Bose–Bose mixture on the Union Jack lattice at filling 3/4 + 1/4

Each site of the infinite Union Jack lattice (a square lattice of A sites, with a B site in every square joined to its corners) holds any number of bosons a and b, with n = n_a + n_b. An A site (1/2 of all) has 4 square bonds and 4 diagonal bonds, and a B site has 4 diagonal bonds.
H = −Σ_square K_ij − ¼ Σ_diagonal K_ij + Σ u_i, with K_ij = a_i†a_j + b_i†b_j + h.c. and u = 2n_a(n_a − 1) + 4n_b(n_b − 1) + 2n_a n_b.
Bound e, the lowest energy per site at mean density ⟨n_a⟩ = 3/4 and ⟨n_b⟩ = 1/4.

Bounds and percentage ranges are rounded outwards (lower ends down, upper ends up). Gaps and other percentages come from the printed numbers.

Anderson's bound writes H as a sum of overlapping cluster Hamiltonians h, each at least its lowest level. A chemical potential handles the density: replacing u by v = u + 0.77n_a + 1.37n_b shifts e by 0.92. Each h conserves N = Σ n, so small N can be diagonalized (levels at or near the minimum are rounded down, to certified floors). For the tail of large N, h is bounded by a sum of one-site floors, since ±K_ij ≤ n_i + n_j, and minimizing over the composition gives u ≥ (7/4)n² − 2n_a − 4n_b. Of the coefficients of n_a and n_b, the lower is used for n.
A square bond has h = −K₁₂ + 0.2(v₁ + v₂). On |ab, a⟩, |a², b⟩, |a²b, 0⟩ (symmetrized) it is [−0.018, −√2, −√2; −√2, 1.382, −1; −√2, −1, 2.182]. For N = 0…7 the lowest levels, with their (N_a, N_b), are 0, −0.846 (1, 0), −1.382 (1, 1), −1.6722 (2, 1), −1.58 (3, 1), −1.1 (4, 1), −0.382 (4, 2), 0.688 (5, 2). For whole n the floor is 0.35n² − 1.526n ≥ n − 4.504 on each end, so h ≥ N − 9.008, which is at least −1.008 from N = 8 on.
A diagonal bond, from A to B, has h = −¼K₁₂ + 0.05v₁ + ¼v₂. On |0, ab⟩, |b, a⟩, |a, b⟩, |ab, 0⟩ it is [1.035, −1/4, −1/4, 0; −1/4, 0.261, 0, −1/4; −1/4, 0, 0.381, −1/4; 0, −1/4, −1/4, 0.207]. For N = 0…6 the lowest levels, with their (N_a, N_b), are 0, −0.1461 (1, 0), −0.1464 (1, 1), −0.063 (2, 1), 0.184 (3, 1), 0.598 (4, 1), 1.125 (4, 2). For whole n the floor is 0.0875n² − 0.3815n ≥ 0.6n − 2.739 on A and 0.4375n² − 0.9075n ≥ 0.6n − 1.265 on B, so h ≥ 0.6N − 4.004, which is at least 0.196 from N = 7 on.
So e ≥ −0.92 − 1.6722 + 2 × (−0.1464) ≥ −2.885.

Trial states bound e from above. The best Gutzwiller product of one-site states that was found has probabilities P(0), P(1), … ≈ 0.141, 0.417, 0.328, 0.099, 0.014, 0.001, <0.001, … with |⟨a⟩| = 0.99 and |⟨b⟩| = 0.59 on A, and 0.482, 0.468, 0.049, 0.001, <0.001, … with |⟨a⟩| = 0.61 and |⟨b⟩| = 0.33 on B. From its unrounded amplitudes, on-site energy 1.22645 and hopping −3.45536 give e ≤ −2.228. Products of clusters of 2 and 1 sites, holding 1/4 of the square bonds, give −2.236.

In the table, a cluster's bonds first have equal weights within a class, each with its share of its ends. Then each u, n_a, n_b and bond gets its own weight. The chemical potential is optimized for every entry. Sectors up to the listed N are certified one by one, on symmetric states, which hold the lowest level by Perron–Frobenius. An asterisk means that the tail's floor is reached, so a higher N could do better. Gaps from the reweighted bounds to −2.236 are relative to T = 3.46, the size of the hopping energy in the cluster product.
clusters | sites | N ≤ | states in the largest sector | e ≥ (equal) | e ≥ (reweighted) | gap | seconds
bonds | 2, 2 | 18 | 100 | −2.885 | −2.816* | 17% | 2
pairs of adjacent bonds of one class | 3, 3, 3 | 19 | 1830 | −2.656 | −2.599 | 10% | 38
triangles | 3 | 13 | 512 | −2.684 | −2.684 | 13% | 2

Once averaged over the lattice's symmetries, a state has the same ⟨n⟩, ⟨u⟩ and ⟨K⟩ throughout each class, and reweighting exploits that. The optimum of the equally weighted pairs of adjacent bonds of one class has these uncertified averages (leaving out a cluster whose bonds' best weights are nearly 0, where any missing share lies):
part | averages | its best share of the class's u or K
α: 1 A site of degree 2 | ⟨n⟩ = 1.62, ⟨u⟩ = 2.69 | 0.56
β: 2 A sites of degree 1 | ⟨n⟩ = 1.60, ⟨u⟩ = 2.57 | 0.36
2 square bonds α–β | ⟨K⟩ = 3.11 | 1.00
γ: 1 B site of degree 2 | ⟨n⟩ = 0.51, ⟨u⟩ = 0.09 | 0.99
δ: 2 A sites of degree 1 | ⟨n⟩ = 1.24, ⟨u⟩ = 0.95 | 0.08
2 diagonal bonds γ–δ | ⟨K⟩ = 1.50 | 0.99
After reweighting, ⟨u⟩ = 1.76 on A sites, ⟨K⟩ = 2.69 on square bonds, ⟨u⟩ = 0.15 on B sites and ⟨K⟩ = 1.72 on diagonal bonds. Leaving the weights of n, of u or of the bonds unoptimized gives −2.616, −2.624 or −2.611. With all weights free, also making equivalent sites agree on every P(n) up to n = 4 gives −2.598. Thus −2.598 ≤ e ≤ −2.236, and the Gutzwiller bound is too high by 0.23% to 11% of T.

With the hopping scaled by s, using reweighted triangles:
s | e ≥ | Gutzwiller e ≤
1/4 | −0.350 | −0.148
1/2 | −0.984 | −0.684
3/4 | −1.785 | −1.403
5/4 | −3.641 | −3.120
3/2 | −4.631 | −4.055
2 | −6.667 | −6.002
As e is concave in s, the true hopping energy at s = 1 is at least (−6.667 + 2.236)/1 = −4.431 and at most (−2.236 + 0.35)/0.75 < −2.514.